Barta bounds for the 4fδ level of FH⁹⁺ at R = 2

An electron in ℝ³ has H = −½Δ − 9/r_A − 1/r_B in atomic units, with A and B fixed 2 apart. With ξ = (r_A+r_B)/2 and η = (r_B−r_A)/2, 4fδ is ρ²e^(2iφ)f(ξ)g(η), in cylindrical ρ and φ, where f has no node and g has one node. We enclose its energy E without any integral.

Bounds are rounded outwards (lower ones down, upper ones up). Gaps come from the printed bounds.

For E = −(1/2)p², 2r_Ar_B(H−E) acts on fg as the sum of
X = −(ξ²−1)∂² − 6ξ∂ + p²(ξ²−1) − 20ξ and Y = −(1−η²)∂² + 6η∂ + p²(1−η²) − 16η.
X's lowest eigenvalue α and Y's second β grow with p and cancel at 4fδ, so α + β ≥ 0 at some p proves E ≥ −(1/2)p². Barta's inequality, applied between the nodes, keeps them within the ranges of Xf/f and Yg/g for trial functions with the right numbers of nodes. These ratios have poles unless Xf and Yg vanish at the nodes.

From below, take p = 2.46, t = (ξ−1)/(ξ+1) in [0,1), and f = (ξ+1)^(1.07) e^(−2.46ξ)h(t). Then Xf/f has the term (4.92×4.07 − 20)ξ ≥ 0.0244, and the rest is −8.4744 − 3.2849t − [t(1−t)²h″ + (3 − 9.7t − 3.14t²)h′]/h. Put h = exp(∫v dt) with v = 0.28. That makes the rest
−9.3144 − 0.6473t + 1.036t² − 0.0784t³,
whose turning and end values are −9.3144 at t = 0, −9.4180 at 0.32 and −9.0041 at 1. Adding the ξ term's 0.0244, α ≥ −9.394.
Put g = (η−0.52)exp(∫v dη) with v = ℓ + (η−0.52)(0.18 − 0.08η), where ℓ ≈ 2.1382 has the least degree that makes Yg vanish at 0.52. Then Yg/g = 6.0516 − 16η − 6.0516η² − (1−η²)(4.4018 + 0.7461η − 0.2780η² − 0.0355η³ + 0.0064η⁴) + 6η(2.0446 + 0.2216η − 0.08η²) − (−7.8637 − 4.4363η − 0.36η² + 0.16η³), the last bracket coming from differentiating the factor (η−0.52). That is
9.5135 − 0.0425η + 0.3178η² + 0.1416η³ − 0.2844η⁴ − 0.0355η⁵ + 0.0064η⁶,
whose turning and end values are 9.4896 at η = −1, 9.5903 at −0.65, 9.5121 at 0.06, 9.6325 at 0.87 and 9.6169 at 1. So β ≥ 9.489, α + β ≥ 0.095, and E ≥ −(1/2)(2.46)² ≥ −3.026. Here and below, coefficients are shown rounded, but each step and value uses the exact ones.

From above, take p = 2.435, and f = (ξ+1)^(1.106) e^(−2.435ξ)h(t). Then Xf/f has the term (4.87×4.106 − 20)ξ ≤ −0.00378, and the rest is −8.7042 − 3.4352t − [t(1−t)²h″ + (3 − 9.528t − 3.212t²)h′]/h. Put h = exp(∫v dt) with v = 0.27. That makes the rest
−9.5142 − 0.9356t + 1.0130t² − 0.0729t³,
whose turning and end values are −9.5142 at t = 0, −9.7380 at 0.49 and −9.5097 at 1. Adding the ξ term's −0.00378, α ≤ −9.513.
Put g = (η−0.518)exp(∫v dη) with v = ℓ + (η−0.518)(0.153 − 0.054η), where ℓ ≈ 2.1239 has the least degree that makes Yg vanish at 0.518. Then Yg/g = 5.9292 − 16η − 5.9292η² − (1−η²)(4.3615 + 0.6320η − 0.1881η² − 0.0195η³ + 0.0029η⁴) + 6η(2.0446 + 0.1810η − 0.054η²) − (−7.8944 − 4.3558η − 0.306η² + 0.108η³)
= 9.4621 − 0.0084η + 0.0122η² + 0.2196η³ − 0.1910η⁴ − 0.0195η⁵ + 0.0029η⁶,
whose turning and end values are 9.0946 at η = −1, 9.4628 at −0.12, 9.4615 at 0.10, 9.4917 at 0.81 and 9.4778 at 1. So β ≤ 9.492, α + β ≤ −0.021, and E ≤ −(1/2)(2.435)² ≤ −2.964.

At p = 2.46, α's floor −9.394 becomes −11.74 without the coefficient 0.28. At p = 2.46, β's floor 9.489 becomes 6.49 with the node 0.52 at 0.47, 7.07 with the node 0.52 at 0.57, 7.84 without the coefficient 0.18 and 8.76 without the coefficient −0.08. Without (ξ+1)^(1.07), Xf/f would fall like −5.24ξ and give no bound.

Tuning p, the nodes and the polynomials in the two exponents, of the listed degrees in t and η, gives these bounds on E. It starts from a fit to the finite-difference results below. The slack is how far the floors lie under α and β at the true p.
degrees | lower | upper | gap/(−E) | slack under α, β | time
0, 1 | −3.62 | −2.79 | 28% | 2, 2 | 30 ms
0, 2 | −3.33 | −2.83 | 17% | 2, 0.2 | 40 ms
1, 3 | −3.004 | −2.971 | 1.1% | 0.01, 0.03 | 60 ms
1, 4 | −3.000 | −2.972 | 0.93% | 0.01, 0.002 | 60 ms
2, 5 | −2.99776 | −2.99728 | 0.016% | 0.002, 0.0002 | 60 ms
3, 7 | −2.997449 | −2.997419 | 0.0010% | 2×10⁻⁵, 3×10⁻⁶ | 0.1 s
4, 9 | −2.99744524 | −2.99744446 | 2.6×10⁻⁵% | 3×10⁻⁶, <10⁻⁶ | 0.1 s

Finite differences, uncertified, give E ≈ −2.99744 and α = −β ≈ −9.515, with g vanishing at η ≈ 0.518.